A quantum dot of 20 unit cubes in three layers

Layer 1:
· A B · ·
C D E · ·
F · · · ·
G · · · ·

Layer 2:
· H I J K
L M N · ·
O P Q · ·
· R · · ·

Layer 3:
· · · · ·
· · · · ·
· S · · ·
· T · · ·

Layers are stacked along z, with x to the right and y up the page. Bound the lowest eigenvalue λ of the continuum −∇² in the union of A to T, with ψ = 0 on its surface. How is the kinetic energy shared between the directions?

Bounds, including the ranges in percent, are rounded outwards (lower ones down, upper ones up). Gaps and those ranges come from the printed bounds.

Enlarging the dot lowers λ, so the enclosing 5×4×3 box gives λ ≥ π²(1/25 + 1/16 + 1/9) ≥ 2.108. The ball of the same volume 20, with a radius just under 1.6839, lies lower too (Faber–Krahn), so λ ≥ π²/1.6839² ≥ 3.480. Along a wall-to-wall chord of length ℓ, the kinetic energy is at least π²/ℓ² per unit probability. Summed over the axis-parallel chords through a point, 1/ℓ² is 1/16 + 1/16 + 1/4 = 3/8 in H; 1/16 + 1/9 + 1/4 = 61/144 in I, M and P; 1/9 + 1/9 + 1/4 = 17/36 in C and N; 1/9 + 1/4 + 1/4 = 11/18 in D, E, L and O; 1/4 + 1/4 + 1/4 = 3/4 in A and B; 1/9 + 1/9 + 1 = 11/9 in Q; and no less in F, G, J, K, R, S and T. So λ ≥ 3π²/8 ≥ 3.701.

A plane section, which costs at least its own lowest level (certified separately), can replace two of the chords. Each cube then pays for its section and for the chord normal to it.

normal | sections and their lower bounds | a cheapest cube | λ ≥
x | ADHMPRST 4.47; BEINQ, CFGLO 4.69; J, K 19.73 | H: 4.47 + π²/16 | 5.08
y | CDELMN 3.56; ABHIJK 4.69; FOPQS 7.68; RT 12.33; G 19.73 | M: 3.56 + π²/16 | 4.17
z | HIJKLMNOPQR 2.55; ABCDEFG 4.66; ST 12.33 | H: 2.55 + π²/4 | 5.01

The inscribed 2×2×2 box ABDEHIMN gives λ ≤ 3π²/4 ≤ 7.403. A better trial state mixes the normalized ground states of three boxes, each extended by zero: u₁ on ABDEHIMN (2×2×2, level 7.403), u₂ on CDELMN (3×1×2, level 13.44) and u₃ on LMNOPQ (3×2×1, level 13.44). Where they overlap, (∫uᵢuⱼ, ∫∇uᵢ·∇uⱼ) is (0.486, 2.94) for u₁u₂; (0.154, 0.170) for u₁u₃; (0.360, 2.18) for u₂u₃. These are rounded to the safe side, and ψ = 10u₁ + u₂ + 2u₃ has ∫ψ² ≥ 122.32 and ∫|∇ψ|² ≤ 881.82, so λ ≤ 7.210.

Hersch's method gives each shared face its own number p, and adds p∫ψ² over that face to the energy on one side and −p∫ψ² on the other, which changes nothing in total. Each cube then separates into intervals with these Robin coefficients at their ends (∞ at walls), and λ is at least the lowest cube's level. The table gives each interval's two coefficients and its ground state, with rounded constants and coordinates measured within the cube, and adds up the exact levels, each rounded down.

cube | x ends: ground state | y | z | level ≥
A | (∞, 0.2): sin(1.69x) | (−0.7, ∞): sin(0.921(1−y)) | (∞, 0): sin(πz/2) | 2.85 + 0.84 + 2.46 = 6.15
B | (−0.2, ∞): sin(1.43(1−x)) | (−0.2, ∞): sin(1.43(1−y)) | (∞, −0.1): sin(1.50z) | 2.05 + 2.05 + 2.26 = 6.36
C | (∞, −1.1): sinh(0.553x) | (1.7, ∞): sin(2.22(1−y)) | (∞, −0.4): sin(1.26z) | −0.31 + 4.94 + 1.59 = 6.22
D | (1.1, 0.3): cos(1.07x − 0.80) | (∞, 0.7): sin(1.92y) | (∞, −0.5): sin(1.17z) | 1.14 + 3.68 + 1.35 = 6.17
E | (−0.3, ∞): sin(1.35(1−x)) | (∞, 0.2): sin(1.69y) | (∞, −0.4): sin(1.26z) | 1.82 + 2.85 + 1.59 = 6.26
F | (∞, ∞): sin(πx) | (3.6, −1.7): sinh(1.65y + 0.50) | (∞, −1.2): sinh(0.790z) | 9.86 − 2.74 − 0.63 = 6.49
G | (∞, ∞): sin(πx) | (∞, −3.6): sinh(3.59y) | (∞, ∞): sin(πz) | 9.86 − 12.93 + 9.86 = 6.79
H | (∞, 0.2): sin(1.69x) | (−0.7, ∞): sin(0.921(1−y)) | (0, ∞): cos(πz/2) | 2.85 + 0.84 + 2.46 = 6.15
I | (−0.2, 3.6): sin(1.09(1−x) + 0.30) | (0, ∞): cos(πy/2) | (0.1, ∞): sin(1.63(1−z)) | 1.19 + 2.46 + 2.66 = 6.31
J | (−3.6, 3.6): exp(−3.6x) | (∞, ∞): sin(πy) | (∞, ∞): sin(πz) | −12.96 + 9.86 + 9.86 = 6.76
K | (−3.6, ∞): sinh(3.59(1−x)) | (∞, ∞): sin(πy) | (∞, ∞): sin(πz) | −12.93 + 9.86 + 9.86 = 6.79
L | (∞, −1.2): sinh(0.790x) | (0.8, ∞): sin(1.96(1−y)) | (0.4, ∞): sin(1.79(1−z)) | −0.63 + 3.83 + 3.20 = 6.40
M | (1.2, 0.3): cos(1.10x − 0.83) | (1.2, 0.7): cos(1.26y − 0.76) | (0.5, ∞): sin(1.84(1−z)) | 1.20 + 1.59 + 3.37 = 6.16
N | (−0.3, ∞): sin(1.35(1−x)) | (1.9, 0): cos(1.06(1−y)) | (0.4, ∞): sin(1.79(1−z)) | 1.82 + 1.12 + 3.20 = 6.14
O | (∞, −0.5): sin(1.17x) | (∞, −0.8): sin(0.759y) | (1.2, ∞): sin(2.09(1−z)) | 1.35 + 0.57 + 4.37 = 6.29
P | (0.5, 1.1): cos(1.16x − 0.41) | (2.6, −1.2): sinh(1.10y + 0.45) | (∞, 3): sin(2.46z) | 1.35 − 1.21 + 6.03 = 6.17
Q | (−1.1, ∞): sinh(0.553(1−x)) | (∞, −1.9): sinh(1.80y) | (∞, ∞): sin(πz) | −0.31 − 3.24 + 9.86 = 6.31
R | (∞, ∞): sin(πx) | (∞, −2.6): sinh(2.57y) | (∞, 0.3): sin(1.74z) | 9.86 − 6.61 + 3.03 = 6.28
S | (∞, ∞): sin(πx) | (2.3, ∞): sin(2.35(1−y)) | (−3, ∞): sinh(2.98(1−z)) | 9.86 + 5.50 − 8.91 = 6.45
T | (∞, ∞): sin(πx) | (∞, −2.3): sinh(2.25y) | (−0.3, ∞): sin(1.35(1−z)) | 9.86 − 5.06 + 1.82 = 6.62

Hence λ ≥ 6.14, set by N, which beats the planes' 5.08. Subdividing tightens this. Each row below uses the optimal p on its grid for the lower bound, and Rayleigh–Ritz with piecewise triquadratic functions for the upper one. Graded parts grow as 1:3:5 from both ends.

parts per side | numbers p | functions | lower | upper | gap/upper | time
1 | 29 | 61 | 6.22 | 6.90 | 9.9% | 9 ms
2 equal | 356 | 835 | 6.48 | 6.81 | 4.8% | 40 ms
4 equal | 3344 | 8359 | 6.63 | 6.78 | 2.2% | 0.6 s
4 graded | 3344 | 8359 | 6.665 | 6.766 | 1.5% | 0.6 s
6 graded | 11844 | 30251 | 6.709 | 6.760 | 0.75% | 6.7 s

Let T be the ground state's kinetic energy along one axis. Multiplying that term by t is the same as dividing lengths along the axis by √t, and the new level is at most 6.760 + (t − 1)T.

axis | t | lower | upper | hence
x | 0.64 | 5.991 | 6.068 | T ≤ 2.14
x | 1.44 | 7.43 | 7.57 | T ≥ 1.52
y | 0.64 | 5.859 | 5.943 | T ≤ 2.51
y | 1.44 | 7.56 | 7.69 | T ≥ 1.81
z | 0.64 | 5.64 | 5.75 | T ≤ 3.12
z | 1.44 | 7.831 | 7.926 | T ≥ 2.43

With 6.709 ≤ λ ≤ 6.760, T is 22% to 32% of λ along x (the best trial state has 27.8%), 26% to 38% of λ along y (the best trial state has 32.2%) and 35% to 47% of λ along z (the best trial state has 40.0%).